A lower bound worked in full for H₂PNH⁺, (4e, 4o)

The model geometry is planar Cs, with these bond lengths in Å: P–N 1.52; N–H1 1.02; P–H2 1.41; P–H3 1.40. Angles: H2–P–N 129°, H3–P–N 116°, H1–N–P 128°. Dihedral: H2–P–N–H1 0°. H is the Coulomb Hamiltonian of 4 electrons in the 4 natural orbitals of a ¹A′ CASSCF/cc-pVDZ solution, with 10 inner orbitals (9 a′, 1 a″) kept full.

Orbitals (Cs labels; main atomic weights):
1 (a′): σ(P–N); N 2p 67%, P 3p 20%
2 (a″): π(P–N); N 2p 54%, P 3p 45%
3 (a″): π*(P–N); P 3p 52%, N 2p 46%
4 (a′): σ*(P–N); P 3p 27%, N 2p 25%, P 3s 20%, non-valence 11%

With E_pq = Σ_σ a†_pσ a_qσ, and leaving out the constant energy of the nuclei and inner orbitals, H = Σ h_pq E_pq + ½ Σ (pq|rs)(E_pq E_rs − δ_qr E_ps). The integrals below, rounded to whole millihartrees (mEh), define this finite model, whose lower bounds say nothing about the continuum. Those not related to them by permutation symmetry are zero.
h₁₁ = −2480, h₂₂ = −2089, h₃₃ = −1822, h₄₄ = −1665, h₁₄ = 250, h₂₃ = −278
(11|11) = 630, (22|22) = 459, (33|33) = 489, (44|44) = 589, (11|22) = 482, (11|33) = 481, (11|44) = 584, (22|33) = 462, (22|44) = 469, (33|44) = 484
(12|12) = 37, (13|13) = 17, (14|14) = 148, (23|23) = 151, (24|24) = 30, (34|34) = 39
(11|14) = −111, (11|23) = 104, (12|13) = 4, (12|24) = 6, (12|34) = −33, (13|24) = −19, (13|34) = −2, (14|22) = −64, (14|23) = −116, (14|33) = −77, (14|44) = −91, (22|23) = 77, (23|33) = 84, (23|44) = 77, (24|34) = −8

Enclose its lowest singlet energy E by a trial state and a certificate short enough to check.

Energy bounds are rounded outwards (lower ones down, upper ones up), and floors on eigenvalues and the certificate's constant are rounded down. Gaps come from the printed energies.

The determinant Φ with occupations |2200⟩ has E₀ = 2h₁₁ + 2h₂₂ + (11|11) + (22|22) + 4(11|22) − 2(12|12) = −6195. These orthogonal functions have its spin:
E₃₂²Φ/2, with coupling to Φ (23|23) = 151, lies −2h₂₂ + 2h₃₃ − (22|22) + (33|33) − 4(11|22) + 4(11|33) + 2(12|12) − 2(13|13) = 600 above it
E₃₂E₄₁Φ, with squared norm 4 and coupling to Φ −2(13|24) + 4(14|23) = −426
E₄₁²Φ/2, with coupling to Φ (14|14) = 148
E₃₁²E₄₂²Φ/4, with coupling to Φ 0
On Φ and these, H − E₀ has the lower triangle [0; 151, 600; −426, −398, 5354; 148, 0, −398, 1551; 0, 148, −426, 151, 2157]. The coefficients 1, −0.2, 0.06, −0.08, 0.03 give E ≤ −6195 − 70.7195/1.0617 ≤ −6261.60. Full CI, which is numerically exact, gives E ≤ −6264.658, so the correlation energy E₀ − E is 69.658 mEh.

On 4 electrons, H is a sum over pairs of K = (h + h′)/3 + v, where h and h′ act on the pair's two electrons and v is their repulsion. A singlet has on average 3 singlet and 3 triplet pairs. Each costs at least K's lowest eigenvalue for its spin (the D condition). The normalized pair 11 has 2×(−2480)/3 + 630 = −1023.3, and 12 has (−2480 − 2089)/3 + 482 ± 37. Here are K's blocks, as rounded lower triangles, each with a floor on its eigenvalues that was proved by exact elimination.
Singlet 11, 14, 22, 23, 33, 44: [−1023.3; −39.1, −649.7; 37.0, 8.5, −933.7; 5.7, −52.0, −22.2, −690.7; 17.0, −2.8, 151.0, −12.3, −725.7; 148.0, −10.8, 30.0, −11.3, 39.0, −521.0] ≥ −1075.9
Singlet 12, 13, 24, 34: [−1004.0; 15.3, −936.0; 25.3, −149.0, −752.3; −135.0, 4.3, −23.7, −639.3] ≥ −1060.6
Triplet 12, 13, 24, 34: [−1078.0; 7.3, −970.0; −13.3, 83.0, −812.3; 97.0, −8.3, −7.7, −717.3] ≥ −1104.3
Triplet 14, 23: [−945.7; −14.0, −992.7] ≥ −996.6
So E ≥ −3×1075.9 − 3×1104.3 = −6540.6, a gap of 396% of the correlation energy.

Holes give the Q condition. The full shell has the Fock elements F₁₁ = −2480 + 630 + 2×482 − 37 + 2×481 − 17 + 2×584 − 148 = 1042, F₂₂ = −2089 + 459 + 2×482 − 37 + 2×462 − 151 + 2×469 − 30 = 978, F₃₃ = −1822 + 489 + 2×481 − 17 + 2×462 − 151 + 2×484 − 39 = 1314, F₄₄ = −1665 + 589 + 2×584 − 148 + 2×469 − 30 + 2×484 − 39 = 1781, F₁₄ = −238 and F₂₃ = 249, and the energy tr(h + F) = −2941. Its 4 holes have −F for h and the same repulsion, and form 3 singlet and 3 triplet pairs.
Singlet 11, 14, 22, 23, 33, 44: [−64.7; −44.8, −209.0; 37.0, 8.5, −193.0; 5.7, −52.0, −8.5, −151.0; 17.0, −2.8, 151.0, 1.4, −387.0; 148.0, −16.5, 30.0, −11.3, 39.0, −598.3] ≥ −641.5
Singlet 12, 13, 24, 34: [−154.3; 25.0, −287.3; 21.3, −149.0, −420.7; −135.0, 0.3, −14.0, −508.7] ≥ −554.6
Triplet 12, 13, 24, 34: [−228.3; 17.0, −321.3; −9.3, 83.0, −480.7; 97.0, −4.3, 2.0, −586.7] ≥ −612.0
Triplet 14, 23: [−505.0; −14.0, −453.0] ≥ −508.6
So E ≥ −2941 − 3×641.5 − 3×612.0 = −6701.5, a gap of 627%.

Subtracting squares first does better. Let γ_pq = ⟨E_pq⟩ and Γ_pq,rs = Σ_στ ⟨a†_pσ a†_qτ a_sτ a_rσ⟩ = Γ_qp,sr = Γ_rs,pq in a real state, so that ⟨H⟩ = Σ h_pq γ_pq + ½ Σ (pr|qs) Γ_pq,rs. ‖B‖² is ⟨B†B⟩ summed over any spin components, P†_pq = a†_p↑a†_q↓ + a†_q↑a†_p↓ (one term if p = q), and σ_pq = a†_p σ a_q with Pauli's matrices.
s₁ = ‖E₁₄ − 0.58E₂₃ − 0.24E₃₂ + 0.16E₄₁‖² = 0.0256γ₁₁ + 0.0576γ₂₂ + 0.3364γ₃₃ + γ₄₄ + 1.0256Γ₁₄,₄₁ + 0.394Γ₂₃,₃₂ + 0.32Γ₁₁,₄₄ − 0.6656Γ₁₂,₄₃ − 1.2368Γ₁₃,₄₂ + 0.2784Γ₂₂,₃₃
s₂ = ‖σ₄₄ + 0.68σ₁₁ + 0.59σ₃₃‖² = 1.3872γ₁₁ + 1.0443γ₃₃ + 3γ₄₄ − 1.3872Γ₁₁,₁₁ − 0.8024Γ₁₃,₁₃ − 1.6048Γ₁₃,₃₁ − 1.36Γ₁₄,₁₄ − 2.72Γ₁₄,₄₁ − 1.0443Γ₃₃,₃₃ − 1.18Γ₃₄,₃₄ − 2.36Γ₃₄,₄₃ − 3Γ₄₄,₄₄
s₃ = ‖P†₁₁ + 0.87P†₂₂ + 0.22P†₃₃ + 0.14P†₄₄‖² = 1.8249 − γ₁₁ − 0.7569γ₂₂ − 0.0484γ₃₃ − 0.0196γ₄₄ + 0.5Γ₁₁,₁₁ + 0.37845Γ₂₂,₂₂ + 0.0242Γ₃₃,₃₃ + 0.0098Γ₄₄,₄₄ + 0.87Γ₁₁,₂₂ + 0.22Γ₁₁,₃₃ + 0.14Γ₁₁,₄₄ + 0.1914Γ₂₂,₃₃ + 0.1218Γ₂₂,₄₄ + 0.0308Γ₃₃,₄₄
s₄ = ‖P†₁₁ − 0.5P†₁₄ + 0.11P†₄₄ + 0.07P†₂₃‖² = 1.5219 − 1.25γ₁₁ − 0.0049γ₂₂ − 0.0049γ₃₃ − 0.2621γ₄₄ + 1.11γ₁₄ + 0.5Γ₁₁,₁₁ + 0.25Γ₁₄,₁₄ + 0.25Γ₁₄,₄₁ + 0.0049Γ₂₃,₂₃ + 0.0049Γ₂₃,₃₂ + 0.00605Γ₄₄,₄₄ − Γ₁₁,₁₄ + 0.14Γ₁₁,₂₃ + 0.11Γ₁₁,₄₄ − 0.07Γ₁₄,₂₃ − 0.07Γ₁₄,₃₂ − 0.11Γ₁₄,₄₄ + 0.0154Γ₂₃,₄₄
s₅ = ‖P†₂₂ − 0.44P†₂₃ + 0.23P†₃₃ + 0.16P†₁₄‖² = 1.4913 − 0.0256γ₁₁ − 1.1936γ₂₂ − 0.2465γ₃₃ − 0.0256γ₄₄ + 1.0824γ₂₃ + 0.0256Γ₁₄,₁₄ + 0.0256Γ₁₄,₄₁ + 0.5Γ₂₂,₂₂ + 0.1936Γ₂₃,₂₃ + 0.1936Γ₂₃,₃₂ + 0.02645Γ₃₃,₃₃ + 0.32Γ₁₄,₂₂ − 0.1408Γ₁₄,₂₃ − 0.1408Γ₁₄,₃₂ + 0.0736Γ₁₄,₃₃ − 0.88Γ₂₂,₂₃ + 0.23Γ₂₂,₃₃ − 0.2024Γ₂₃,₃₃
s₆ = ‖E₁₃ − 0.77E₂₄‖² = γ₃₃ + 0.5929γ₄₄ + Γ₁₃,₃₁ + 0.5929Γ₂₄,₄₂ − 1.54Γ₁₄,₃₂
s₇ = ‖P†₁₂ + 0.69P†₁₃ + 0.64P†₂₄‖² = 3.7714 − 1.4761γ₁₁ − 1.4096γ₂₂ − 0.4761γ₃₃ − 0.4096γ₄₄ − 1.28γ₁₄ − 1.38γ₂₃ + Γ₁₂,₁₂ + Γ₁₂,₂₁ + 0.4761Γ₁₃,₁₃ + 0.4761Γ₁₃,₃₁ + 0.4096Γ₂₄,₂₄ + 0.4096Γ₂₄,₄₂ + 1.38Γ₁₂,₁₃ + 1.28Γ₁₂,₂₄ + 1.38Γ₁₂,₃₁ + 1.28Γ₁₂,₄₂ + 0.8832Γ₁₃,₂₄ + 0.8832Γ₁₃,₄₂
s₈ = ‖E₂₃ + 0.62E₁₄ + 0.13E₃₂ − 0.05E₄₁‖² = 0.0025γ₁₁ + 0.0169γ₂₂ + γ₃₃ + 0.3844γ₄₄ + 0.3869Γ₁₄,₄₁ + 1.0169Γ₂₃,₃₂ − 0.062Γ₁₁,₄₄ + 0.0612Γ₁₂,₄₃ + 1.227Γ₁₃,₄₂ + 0.26Γ₂₂,₃₃
s₉ = ‖E₂₄ + 0.77E₁₃‖² = 0.5929γ₃₃ + γ₄₄ + 0.5929Γ₁₃,₃₁ + Γ₂₄,₄₂ + 1.54Γ₁₄,₃₂

In ⟨H⟩ − 296s₁ − 45.5s₂ − 38s₃ − 79s₄ − 48s₅ − 66.4s₆ − 4.7s₇ − 53s₈ − 14.3s₉, these coefficients change:
constant: −1.8249×38 − 1.5219×79 − 1.4913×48 − 3.7714×4.7 ≥ −278.89
γ₁₁: −2480 − 0.0256×296 − 1.3872×45.5 + 38 + 1.25×79 + 0.0256×48 + 1.4761×4.7 − 0.0025×53 ≈ −2405.91
γ₂₂: −2089 − 0.0576×296 + 0.7569×38 + 0.0049×79 + 1.1936×48 + 1.4096×4.7 − 0.0169×53 ≈ −2013.88
γ₃₃: −1822 − 0.3364×296 − 1.0443×45.5 + 0.0484×38 + 0.0049×79 + 0.2465×48 − 66.4 + 0.4761×4.7 − 53 − 0.5929×14.3 ≈ −2080.67
γ₄₄: −1665 − 296 − 3×45.5 + 0.0196×38 + 0.2621×79 + 0.0256×48 − 0.5929×66.4 + 0.4096×4.7 − 0.3844×53 − 14.3 ≈ −2146.94
γ₁₄: 500 − 1.11×79 + 1.28×4.7 ≈ 418.33
γ₂₃: −556 − 1.0824×48 + 1.38×4.7 ≈ −601.47
Γ₁₁,₁₁: 315 + 1.3872×45.5 − 0.5×38 − 0.5×79 ≈ 319.62
Γ₁₂,₁₂: 482 − 4.7 = 477.3
Γ₁₂,₂₁: 37 − 4.7 = 32.3
Γ₁₃,₁₃: 481 + 0.8024×45.5 − 0.4761×4.7 ≈ 515.27
Γ₁₃,₃₁: 17 + 1.6048×45.5 − 66.4 − 0.4761×4.7 − 0.5929×14.3 ≈ 12.9
Γ₁₄,₁₄: 584 + 1.36×45.5 − 0.25×79 − 0.0256×48 ≈ 624.9
Γ₁₄,₄₁: 148 − 1.0256×296 + 2.72×45.5 − 0.25×79 − 0.0256×48 − 0.3869×53 ≈ −73.3
Γ₂₂,₂₂: 229.5 − 0.37845×38 − 0.5×48 ≈ 191.12
Γ₂₃,₂₃: 462 − 0.0049×79 − 0.1936×48 ≈ 452.32
Γ₂₃,₃₂: 151 − 0.394×296 − 0.0049×79 − 0.1936×48 − 1.0169×53 ≈ −29.2
Γ₂₄,₂₄: 469 − 0.4096×4.7 ≈ 467.07
Γ₂₄,₄₂: 30 − 0.5929×66.4 − 0.4096×4.7 − 14.3 ≈ −25.59
Γ₃₃,₃₃: 244.5 + 1.0443×45.5 − 0.0242×38 − 0.02645×48 ≈ 289.83
Γ₃₄,₃₄: 484 + 1.18×45.5 = 537.69
Γ₃₄,₄₃: 39 + 2.36×45.5 = 146.38
Γ₄₄,₄₄: 294.5 + 3×45.5 − 0.0098×38 − 0.00605×79 ≈ 430.15
Γ₁₁,₁₄: −222 + 79 = −143
Γ₁₁,₂₂: 37 − 0.87×38 = 3.94
Γ₁₁,₂₃: 8 − 0.14×79 = −3.06
Γ₁₁,₃₃: 17 − 0.22×38 = 8.64
Γ₁₁,₄₄: 148 − 0.32×296 − 0.14×38 − 0.11×79 + 0.062×53 ≈ 42.56
Γ₁₂,₁₃: 208 − 1.38×4.7 ≈ 201.51
Γ₁₂,₂₄: 12 − 1.28×4.7 ≈ 5.98
Γ₁₂,₃₁: 8 − 1.38×4.7 ≈ 1.51
Γ₁₂,₄₂: −128 − 1.28×4.7 ≈ −134.02
Γ₁₂,₄₃: −232 + 0.6656×296 − 0.0612×53 ≈ −38.23
Γ₁₃,₂₄: −66 − 0.8832×4.7 ≈ −70.15
Γ₁₃,₄₂: −232 + 1.2368×296 − 0.8832×4.7 − 1.227×53 ≈ 64.91
Γ₁₄,₂₂: 12 − 0.32×48 = −3.36
Γ₁₄,₂₃: −66 + 0.07×79 + 0.1408×48 ≈ −53.71
Γ₁₄,₃₂: −38 + 0.07×79 + 0.1408×48 + 1.54×66.4 − 1.54×14.3 ≈ 54.52
Γ₁₄,₃₃: −4 − 0.0736×48 ≈ −7.53
Γ₁₄,₄₄: −182 + 0.11×79 = −173.31
Γ₂₂,₂₃: 154 + 0.88×48 = 196.24
Γ₂₂,₃₃: 151 − 0.2784×296 − 0.1914×38 − 0.23×48 − 0.26×53 ≈ 36.5
Γ₂₂,₄₄: 30 − 0.1218×38 ≈ 25.37
Γ₂₃,₃₃: 168 + 0.2024×48 ≈ 177.72
Γ₂₃,₄₄: −16 − 0.0154×79 ≈ −17.22
Γ₃₃,₄₄: 39 − 0.0308×38 ≈ 37.83
Sharing each, unrounded, among its equal moments gives new integrals, and a new K.
Singlet 11, 14, 22, 23, 33, 44: [−964.71; −2.52, −966.02; 3.94, −2.38, −960.35; −2.16, 0.41, −3.01, −941.73; 8.64, −5.33, 36.50, −16.10, −807.46; 42.56, −23.95, 25.37, −12.17, 37.83, −570.99] ≥ −969.65
Singlet 12, 13, 24, 34: [−963.66; 1.27, −967.35; 5.71, −2.62, −945.46; −38.11, −9.28, −31.24, −725.13] ≥ −969.64
Triplet 12, 13, 24, 34: [−1028.26; −0.24, −993.16; 0.28, −67.53, −894.27; 0.11, 5.28, −15.24, −1017.89] ≥ −1028.28
Triplet 14, 23: [−819.41; −54.12, −883.33] ≥ −914.23
So E ≥ −278.89 − 3×969.65 − 3×1028.28 = −6272.68, a gap of 12%, and with the short trial state −6272.68 ≤ E ≤ −6261.60.

What each square buys, with the weights optimized afresh each time:
square | E ≥ with those up to it | E ≥ with all but it
s₁ | −6456.4 | −6429.0
s₂ | −6389.3 | −6378.4
s₃ | −6338.7 | −6334.1
s₄ | −6311.0 | −6318.0
s₅ | −6290.9 | −6299.8
s₆ | −6279.7 | −6281.0
s₇ | −6275.5 | −6277.3
s₈ | −6272.5 | −6275.4
s₉ | −6272.1 | −6272.5

A semidefinite program over all squares of aa, a†a† and a†a (DQG) certifies −6266.72 (a gap of 3.0%, in 0.02 s). Adding T1 and T2′, the sums of two squares of cubic operators whose three-electron terms cancel, gives −6264.781 (a gap of 0.18%, in 0.04 s).